Weighted cluster bounds for the mass-imbalanced Hubbard model on a chain with triangles and four sites per cell at n = 1

Spin-½ electrons move on an infinite one-dimensional lattice with sites A, B, C and D in each cell. Each cell's bonds, with the far end's cell offset in brackets, are of five types:
  α: A–B, B–D(1)
  β: A–D
  γ: B–C
  δ: B–D, B–A(1)
  ζ: A–D(1)
Coordination numbers are 4 for A and D, 5 for B, and 1 for C.

  H = Σ_bonds [−t↑ T↑_ij − t↓ T↓_ij] + Σ_sites U d_i,

with T↑_ij = c†_i↑ c_j↑ + h.c., T↓_ij = c†_i↓ c_j↓ + h.c., n_i = n_i↑ + n_i↓ and d_i = n_i↑ n_i↓. Here t↑ = 1, t↓ = 0.8 and U = 8. There is n = 1 electron per site, with any magnetization, and e is the ground-state energy per site. How well do clusters of 2 to 8 sites bound e from below?

Bounds are rounded outwards (lower ones down, upper ones up), and levels are rounded down unless marked “about”. Unless stated otherwise, gaps and percentages come from the printed numbers.

Single bonds. Sharing each site's terms equally among its bonds writes H − μ Σ n_i, with μ = 4, as a sum of two-site operators h.
  α, 2 per cell (1 = A, 2 = B): h = −T↑_12 − 0.8 T↓_12 + 2 d_1 + 1.6 d_2 − n_1 − 0.8 n_2. With N = 0 to 4 electrons the lowest levels are 0, −0.9 − 0.1√101 ≥ −1.9050, −0.9 − 0.9√5 ≥ −2.9125, −0.9 − 0.1√101 ≥ −1.9050 and 0.
  β, 1 per cell (1 = A, 2 = D): h = −T↑_12 − 0.8 T↓_12 + 2(d_1 + d_2) − (n_1 + n_2). The levels are 0, −2, −1 − 0.2√106 ≥ −3.0592, −2 and 0.
  γ, 1 per cell (1 = B, 2 = C): h = −T↑_12 − 0.8 T↓_12 + 1.6 d_1 + 8 d_2 − 0.8 n_1 − 4 n_2. The levels are 0, −2.4 − 0.2√89 ≥ −4.2868, −5.4, −2.4 − 0.2√89 ≥ −4.2868 and 0.
  δ, 2 per cell (1 = B, 2 = D): h = −T↑_12 − 0.8 T↓_12 + 1.6 d_1 + 2 d_2 − 0.8 n_1 − n_2. The levels are 0, −0.9 − 0.1√101 ≥ −1.9050, −0.9 − 0.9√5 ≥ −2.9125, −0.9 − 0.1√101 ≥ −1.9050 and 0.
  ζ, 1 per cell (1 = A, 2 = D): the same h as β.
A cell has ⟨Σ n_i⟩ = 4, so e ≥ [2 × (−2.9125) − 3.0592 − 5.4 + 2 × (−2.9125) − 3.0592 + 4 × 4]/4 = −1.7921.

Upper bounds come from trial states. Uncorrelated sites, filled at random so as to minimize just the on-site terms, have energy 0. A Hartree–Fock state (local spins up to 0.49, a net spin of 0.14 per site) gives e ≤ −0.2695. Matrix-product states of bond dimension 16, 40 and 100 give e ≤ −0.3294, −0.3408 and −0.3429. A gap is the distance from a lower bound to −0.3429, relative to the energy 0.3429 gained over the uncorrelated sites.

Anderson's clusters. Averaging a ground state over the lattice's symmetries keeps its energy and gives equivalent terms equal means. The equivalent sites are A ~ D. So if a cluster operator h has the same total coefficient, for each type of term, as one cell of H − μ Σ n_i, then 4e − 4μ = ⟨h⟩, which is at least the lowest level λ of h over all sectors of particle number and Sᶻ. Each bound has its own best μ, and a cluster's means refer to a mixture of the lowest states of h with the right density. Several clusters (I, II, …) may share h, and then their λ add. In equal sharing, each of them counts once for every symmetric copy that it has per cell. The table gives the lower bound on e when each total is shared equally, and when the shares are optimized. Sites are named by position, so B1 is site B of cell 1.
row | sites | shape | bonds | largest sector | equal weights | optimized | gap | seconds
(a) | A0 B0 D0; A0 B0 D1; A0 B0 C0 | triangle; triangle; path | 1α 1β 1δ; 2α 1ζ; 1α 1γ | 9 | −1.0893 | −0.8274 | 141% | 0.5
(b) | A0 B0 D0 D1; A0 B0 C0 D1 | two triangles; triangle, one dangling site | 2α 1β 1δ 1ζ; 2α 1γ 1ζ | 36 | −0.8255 | −0.7506 | 119% | 0.5
(c) | A0 B0 C0 D0; A0 B0 C0 D1 | triangle, one dangling site; triangle, one dangling site | 1α 1β 1γ 1δ; 2α 1γ 1ζ | 36 | −0.8471 | −0.6882 | 101% | 0.4
(d) | A0 B0 C0 D0 D1 | two triangles, one dangling site | 2α 1β 1γ 1δ 1ζ | 100 | −0.6309 | −0.6135 | 79% | 0.2
(e) | A0 B0 C0 D0 A1 D1 | three triangles, one dangling site | 2α 2β 1γ 2δ 1ζ | 400 | −0.4828 | −0.4659 | 36% | 0.8
(f) | A0 B0 C0 D0 A1 B1 D1 | four triangles, one dangling site | 3α 2β 1γ 3δ 1ζ | 1225 | −0.5256 | −0.3990 | 16% | 6
(g) | B0 A1 B1 C1 D1 A2 B2 D2 | five triangles, one dangling site | 4α 2β 1γ 4δ 1ζ | 4900 | −0.5374 | −0.3810 | 11% | 22
With equal weights (f) and (g) each lose to some smaller cluster. Optimized, (e) with 6 sites beats every equal-weight row.

Number the sites as listed, from 1. Row (d) has bonds α 12 25, β 14, γ 23, δ 24, ζ 15. Its optimized weights, at μ = 2.7, round to
  h = −0.88 T↓_12 − 0.72 T↓_25 − 0.8 T↓_14 − 0.8 T↓_23 − 1.6 T↓_24 − 0.8 T↓_15 − 0.99 T↑_12 − 1.01 T↑_25 − T↑_14 − T↑_23 − 2 T↑_24 − T↑_15 + 6.91 d_1 + 7.97 d_4 + 1.12 d_5 + 8 d_2 + 8 d_3 − 2.61 n_1 − 2.85 n_4 + 0.06 n_5 − 2.7 n_2 − 2.7 n_3.
With 0, 1, 2, … electrons the lowest levels are about 0.00, −5.81, −9.73, −12.33, −13.252, −13.254, −11.83, −7.91, −2.77, 2.85, 10.40. The proved minimum gives e ≥ [−13.2537 + 2.7 × 4]/4 ≥ −0.6135.

Row (e) has bonds α 12 26, β 14 56, γ 23, δ 24 25, ζ 16. In its certificate, at μ = 3.62, h is the sum over rows of the coefficient times the average of the operators.
operators | equal share | mean at equal shares (uncertified) | optimized coefficient, rounded
d_i on A and D, total 16:
  d_1, d_6 | 1/2 | 0.07 | 11.52
  d_4, d_5 | 1/2 | 0.03 | 4.48
n_i on A and D, total −7.24:
  n_1, n_6 | 1/2 | 1.00 | −5.19
  n_4, n_5 | 1/2 | 1.00 | −2.05
The terms that leave no choice add −2(T↑_12 + T↑_26)/2 − 1.6(T↓_12 + T↓_26)/2 − (T↑_14 + T↑_56)/2 − 0.8(T↓_14 + T↓_56)/2 − T↑_23 − 0.8 T↓_23 − 2(T↑_24 + T↑_25)/2 − 1.6(T↓_24 + T↓_25)/2 − T↑_16 − 0.8 T↓_16 + 8 d_2 + 8 d_3 − 3.62 n_2 − 3.62 n_3.
The levels are about 0.00, −5.71, −9.82, −13.03, −14.53, −15.74, −16.343, −15.47, −13.87, −11.26, −7.11, −2.86, 3.04. The proved minimum gives e ≥ [−16.3435 + 3.62 × 4]/4 ≥ −0.4659. Equal weights let ⟨d_1⟩ exceed ⟨d_4⟩ by 0.04, and the optimum brings both to about 0.05.

Reweighting (e) gains 0.0169, or 12% of its gap at equal weights. By the unrounded bounds of separate runs, reweighting only d_i gives 70% of that gain and only n_i gives 1%.

The gap 0.1230 of (e) splits among the terms of H by the difference of their uncertified means:
term | coefficient per site | mean in the bound | in the best trial state | part of the gap
T↑_ij on α bonds | −0.5 | 0.1688 | 0.1232 | 0.023
T↓_ij on α bonds | −0.4 | 0.0757 | 0.0929 | −0.007
T↑_ij on β bonds | −0.25 | 0.0858 | 0.1913 | −0.026
T↓_ij on β bonds | −0.2 | 0.0465 | 0.1763 | −0.026
T↑_ij on γ bonds | −0.25 | 0.2454 | 0.3743 | −0.032
T↓_ij on γ bonds | −0.2 | 0.2285 | 0.3772 | −0.030
T↑_ij on δ bonds | −0.5 | 0.4016 | 0.1762 | 0.113
T↓_ij on δ bonds | −0.4 | 0.4312 | 0.1607 | 0.108
T↑_ij on ζ bonds | −0.25 | 0.4830 | 0.3262 | 0.039
T↓_ij on ζ bonds | −0.2 | 0.5115 | 0.3280 | 0.037
d_i on A and D | 4 | 0.0466 | 0.0384 | −0.033
d_i on B | 2 | 0.0844 | 0.0533 | −0.062
d_i on C | 2 | 0.0138 | 0.0235 | 0.019

Result: −0.3810 ≤ e ≤ −0.3429, a gap of 11%. The lower bound comes from row (g), by a separate certificate that is not shown. The best mean-field energy found, −0.2695, is too high by 0.0734 to 0.1115.